Relaxation rate of a facilitated spin chain with a softened constraint

In equilibrium the sites of an infinite chain independently hold 0 or 1, with probabilities 1/5 and 4/5. Site i is redrawn at rate 1 if at least one of the sets {i − 1, i + 1}, {i + 1, i + 3} and {i − 1, i + 2, i + 3} holds only 1's, and at rate 1/10 otherwise. Bound the generator's gap Δ.

All bounds are rounded outwards (lower ones down, upper ones up). The percentage width comes from the printed bounds, as does the percentage after “at least”, which is rounded down.

Minus the generator is H = Σhᵢ, where hᵢ = g(1 − average over site i), and the rate g depends on the context, which is written with a dot for that site. Comparison with independent sites gives Δ ≥ 1/10.

On 2 free sites (in parentheses) between fixed ones, the slowest blocks of H are
0(00,01,10,11)000 (and 1 more with this spectrum): [[8,−4,−4,0], [−1,5,0,−4], [−1,0,5,−4], [0,−1,−1,2]]/50, eigenvalues 0, 1/10 (×2), 1/5
0(00,01,10,11)010 (and 4 more with this spectrum): [[8,−4,−4,0], [−1,41,0,−40], [−1,0,5,−4], [0,−10,−1,11]]/50, characteristic polynomial x(10x − 1)(500x² − 600x + 91), eigenvalues 0, 1/10, (30 − √445)/50, (30 + √445)/50
0(00,01,10,11)011 (and 3 more with this spectrum): [[8,−4,−4,0], [−1,41,0,−40], [−1,0,41,−40], [0,−10,−10,20]]/50, characteristic polynomial x(50x − 41)(50x² − 69x + 10), eigenvalues 0, 0.165, 41/50, 1.22
0(00,01,10,11)101: [[44,−40,−4,0], [−10,14,0,−4], [−1,0,41,−40], [0,−1,−10,11]]/50, eigenvalues 0, 1/10, 1, 11/10
0(00,01,10,11)111 (and 2 more with this spectrum): [[44,−40,−4,0], [−10,50,0,−40], [−1,0,41,−40], [0,−10,−10,20]]/50, characteristic polynomial x(x − 1)(50x² − 105x + 46), eigenvalues 0, (21 − √73)/20, 1, (21 + √73)/20

On 3 free sites, the slowest blocks of H are
0(000,001,010,011,100,101,110,111)000 (and 1 more with this spectrum): [[12,−4,−4,0,−4,0,0,0], [−1,9,0,−4,0,−4,0,0], [−1,0,9,−4,0,0,−4,0], [0,−1,−1,6,0,0,0,−4], [−1,0,0,0,9,−4,−4,0], [0,−1,0,0,−1,42,0,−40], [0,0,−1,0,−1,0,6,−4], [0,0,0,−1,0,−10,−1,12]]/50, characteristic polynomial x(10x − 1)²(5x − 1)²(6250x³ − 9375x² + 3275x − 312), eigenvalues 0, 1/10 (×2), 0.163, 1/5 (×2), 0.293, …
0(000,001,010,011,100,101,110,111)010: [[12,−4,−4,0,−4,0,0,0], [−1,45,0,−40,0,−4,0,0], [−1,0,9,−4,0,0,−4,0], [0,−10,−1,15,0,0,0,−4], [−1,0,0,0,9,−4,−4,0], [0,−1,0,0,−1,42,0,−40], [0,0,−1,0,−1,0,6,−4], [0,0,0,−1,0,−10,−1,12]]/50, characteristic polynomial x(10x − 1)²(5x − 1)(500x² − 600x + 91)(125x² − 175x + 39), eigenvalues 0, 1/10 (×2), (30 − √445)/50, 1/5, (35 − √445)/50, …

Upper bounds. A test function Σₓe^(ikx)uₓ gives Δ ≤ f/S, its Dirichlet form over its variance, per site. Below, [w] is 1 where the string w occurs and 0 elsewhere. For u = [000] at k = 0, f sums probability × rate × |change|² over one direction of each move that contributes: 00(1→0)00 4/3125 × 1/50 × 9; 00(1→0)01 16/3125 × 1/50 × 4; 00(1→0)100 16/15625 × 1/50 × 1; 00(1→0)101 64/15625 × 1/5 × 1; 00(1→0)110 64/15625 × 1/50 × 1; 00(1→0)111 256/15625 × 1/5 × 1; 10(1→0)00 16/3125 × 1/50 × 4; 10(1→0)01 64/3125 × 1/50 × 1; 1(1→0)00 16/625 × 1/50 × 1. S is the Fourier sum of the covariances at all distances, and both come from unrounded values. The best few distinct bounds from each length of string, with k the best multiple of π/2 or π/3 for each u:
u | mean | covariance at distance 0, 1, … | k | S | f | Δ ≤
[0] | 1/5 | 4/25 | 0 | 4/25 | 0.1413 | 0.884
[00] | 1/25 | 24/625, 4/625 | 0 | 32/625 | 3192/78125 | 399/500
[10] | 4/25 | 84/625, −16/625 | π | 116/625 | 0.1723 | 0.929
[000] | 1/125 | 124/15625, 24/15625, 4/15625 | 0 | 36/3125 | 482/78125 | 241/450
[101] | 16/125 | 0.112, −256/15625, 64/15625 | π | 2384/15625 | 10768/78125 | 673/745
[0000] | 1/625 | 0.00160, 0.000317, 24/390625, 4/390625 | 0 | 928/390625 | 2784/1953125 | 3/5
[00000] | 1/3125 | 0.000320, 0.0000639, 0.0000127, 2.46×10⁻⁶, … | 0 | 0.0004788 | 0.0003235 | 0.676
[000000] | 1/15625 | 0.0000640, 0.0000128, 2.56×10⁻⁶, 5.08×10⁻⁷, … | 0 | 0.0000959 | 0.0000724 | 0.755
Optimizing u on 2, 3, 7, 9 sites (2, 4, 64, 256 parameters, 0.9 s) gives Δ ≤ 0.743, 0.493, 0.420, 0.417 at k = 0.

Lower bounds. Let εₘ be the least nonzero level of m consecutive terms with the worst fixed boundary. Terms more than 3 apart commute, so their products are ≥ 0, and ‖h‖ ≤ 1. Squaring the block and adding its translates, as Knabe did, then gives Δ ≥ (mεₘ − 3²)/(m − 3), which no length below makes positive. More flexibly, a semidefinite program makes Σᵢⱼhᵢhⱼ/(m − |i − j|) − γΣhᵢ/m + Y⊗1 − 1⊗Y ≥ 0 on the block, where Y acts on the excited states of m − 1 terms, within each class of strings that they connect. Over all translates Y cancels and only distant products are missing, so H² ≥ γH and Δ ≥ γ.
m | largest matrix | εₘ ≥ | that boundary | unknowns in Y | γ | seconds
4 | 16 | 1/10 | 0…000 | 448 | 0.256 | 0.2
5 | 32 | 1/10 | 0…000 | 1920 | 0.345 | 3
6 | 64 | 1/10 | 0…000 | 7936 | 0.403 | 87
7 | 128 | 0.099999 | 0…000 | – | not run | 0.1
8 | 256 | 0.099999 | 0…000 | – | not run | 0.6

What mattered at m = 5. Each version of that inequality is limited by a worst block state (uncertified), whose products at distance 0, 1, … add up to about the best γ, in units of its energy. With Y = 0 it has ≈0, ≈0, ≈0, ≈0, 100% of its energy on successive terms (averaged over degenerate states), whereas Y forces equal shares.
version | % of its energy in the leading contexts | products by distance | γ
Y = 0 | 1·000: 27, 1·001: 27, 1·010: 27, 0·000: 6, the rest: 13 | 0.1000, ≈0, ≈0, ≈0, ≈0 | 0.0999
no products beyond distance 3 | 0·011: 17, 0·110: 16, 1·001: 16, 0·010: 13, the rest: 38 | 0.165, 0.047, 0.032, 0.020 | 0.263
full | 0·011: 15, 0·001: 14, 0·110: 12, 0·010: 10, the rest: 49 | 0.230, 0.018, 0.038, −0.005, 0.065 | 0.345

So 0.403 ≤ Δ ≤ 0.417, a width of 3.4% of the upper bound. The level ε₈ ≤ 0.100001, with ≈0, ≈0, ≈0, ≈0, ≈0, ≈0, ≈0, 100% of its energy on successive terms (averaged over its degenerate states), lies at least 75% below Δ: the ends put it inside the bulk gap.